Barta bounds for the 2pσ level of NB¹¹⁺ at R = 0.6

An electron in ℝ³ has H = −½Δ − 7/r_A − 5/r_B in atomic units, with A and B fixed 0.6 apart. With ξ = (r_A+r_B)/0.6 and η = (r_B−r_A)/0.6, 2pσ is f(ξ)g(η), where f has no node and g has one node. We enclose its energy E without any integral.

Bounds are rounded outwards (lower ones down, upper ones up). Gaps come from the printed bounds.

For E = −(50/9)p², 2r_Ar_B(H−E) acts on fg as the sum of
X = −(ξ²−1)∂² − 2ξ∂ + p²(ξ²−1) − 7.2ξ and Y = −(1−η²)∂² + 2η∂ + p²(1−η²) − 1.2η.
X's lowest eigenvalue α and Y's second β grow with p and cancel at 2pσ, so α + β ≥ 0 at some p proves E ≥ −(50/9)p². Barta's inequality, applied between the nodes, keeps them within the ranges of Xf/f and Yg/g for trial functions with the right numbers of nodes. These ratios have poles unless Xf and Yg vanish at the nodes.

From below, take p = 2.06, t = (ξ−1)/(ξ+1) in [0,1), and f = (ξ+1)^(0.75) e^(−2.06ξ)h(t). Then Xf/f has the term (4.12×1.75 − 7.2)ξ ≥ 0.01, and the rest is −3.84 − 0.5625t − [t(1−t)²h″ + (1 − 8.74t − 0.5t²)h′]/h. Put h = exp(∫v dt) with v = 0.06. That makes the rest
−3.9 − 0.0417t + 0.0372t² − 0.0036t³,
whose turning and end values are −3.9000 at t = 0, −3.9124 at 0.62 and −3.9081 at 1. Adding the ξ term's 0.01, α ≥ −3.903.
Put g = (η−0.41)exp(∫v dη) with v = ℓ + (η−0.41)(0.82 − 0.03η), where ℓ ≈ 0.4928 has the least degree that makes Yg vanish at 0.41. Then Yg/g = 4.2436 − 1.2η − 4.2436η² − (1−η²)(0.8568 + 0.2008η + 0.6833η² − 0.0499η³ + 0.0009η⁴) + 2η(0.1566 + 0.8323η − 0.03η²) − (−0.7641 − 1.0457η − 1.64η² + 0.06η³), the last bracket coming from differentiating the factor (η−0.41). That is
4.1509 − 0.0418η − 0.7655η² + 0.1307η³ + 0.6824η⁴ − 0.0499η⁵ + 0.0009η⁶,
whose turning and end values are 4.0297 at η = −1, 3.9230 at −0.78, 4.1515 at −0.03, 3.9466 at 0.72 and 4.1077 at 1. So β ≥ 3.922, α + β ≥ 0.019, and E ≥ −(50/9)(2.06)² ≥ −23.58. Here and below, coefficients are shown rounded, but each step and value uses the exact ones.

From above, take p = 2.02, and f = (ξ+1)^(0.78) e^(−2.02ξ)h(t). Then Xf/f has the term (4.04×1.78 − 7.2)ξ ≤ −0.0088, and the rest is −3.9312 − 0.6084t − [t(1−t)²h″ + (1 − 8.52t − 0.56t²)h′]/h. Put h = exp(∫v dt) with v = 0.07. That makes the rest
−4.0012 − 0.0169t + 0.049t² − 0.0049t³,
whose turning and end values are −4.0012 at t = 0, −4.0027 at 0.18 and −3.9740 at 1. Adding the ξ term's −0.0088, α ≤ −3.982.
Put g = (η−0.37)exp(∫v dη) with v = ℓ + (η−0.37)(0.85 + 0.06η), where ℓ ≈ 0.4287 has the least degree that makes Yg vanish at 0.37. Then Yg/g = 4.0804 − 1.2η − 4.0804η² − (1−η²)(0.8408 + 0.3090η + 0.6990η² + 0.0993η³ + 0.0036η⁴) + 2η(0.1142 + 0.8278η + 0.06η²) − (−0.6172 − 0.7374η − 1.7η² − 0.12η³)
= 3.8568 − 0.5433η − 0.5829η² + 0.4497η³ + 0.6954η⁴ + 0.0993η⁵ + 0.0036η⁶,
whose turning and end values are 3.9671 at η = −1, 3.9410 at −0.82, 3.9692 at −0.43, 3.5151 at 0.62 and 3.9786 at 1. So β ≤ 3.979, α + β ≤ −0.003, and E ≤ −(50/9)(2.02)² ≤ −22.66.

At p = 2.06, α's floor −3.903 becomes −4.40 without the coefficient 0.06. At p = 2.06, β's floor 3.922 becomes 3.68 with the node 0.41 at 0.36, 3.84 with the node 0.41 at 0.46, 1.71 without the coefficient 0.82 and 3.914 without the coefficient −0.03. Without (ξ+1)^(0.75), Xf/f would fall like −3.08ξ and give no bound.

Tuning p, the nodes and the polynomials in the two exponents, of the listed degrees in t and η, gives these bounds on E. It starts from a fit to the finite-difference results below. The slack is how far the floors lie under α and β at the true p.
degrees | lower | upper | gap/(−E) | slack under α, β | time
0, 1 | −41.4 | −15.9 | 110% | 0.5, 2 | 60 ms
0, 2 | −25.5 | −22.4 | 13% | 0.5, 0.06 | 50 ms
1, 3 | −23.40 | −22.85 | 2.4% | 0.0004, 0.06 | 80 ms
1, 4 | −23.137 | −23.087 | 0.22% | 0.0004, 0.004 | 80 ms
2, 5 | −23.135 | −23.105 | 0.13% | 2×10⁻⁵, 0.004 | 0.1 s
3, 7 | −23.1160 | −23.1143 | 0.0074% | <10⁻⁶, 0.0002 | 0.2 s
4, 9 | −23.115105 | −23.115012 | 0.00040% | <10⁻⁶, 1×10⁻⁵ | 0.3 s

Finite differences, uncertified, give E ≈ −23.1151 and α = −β ≈ −3.953, with g vanishing at η ≈ 0.404.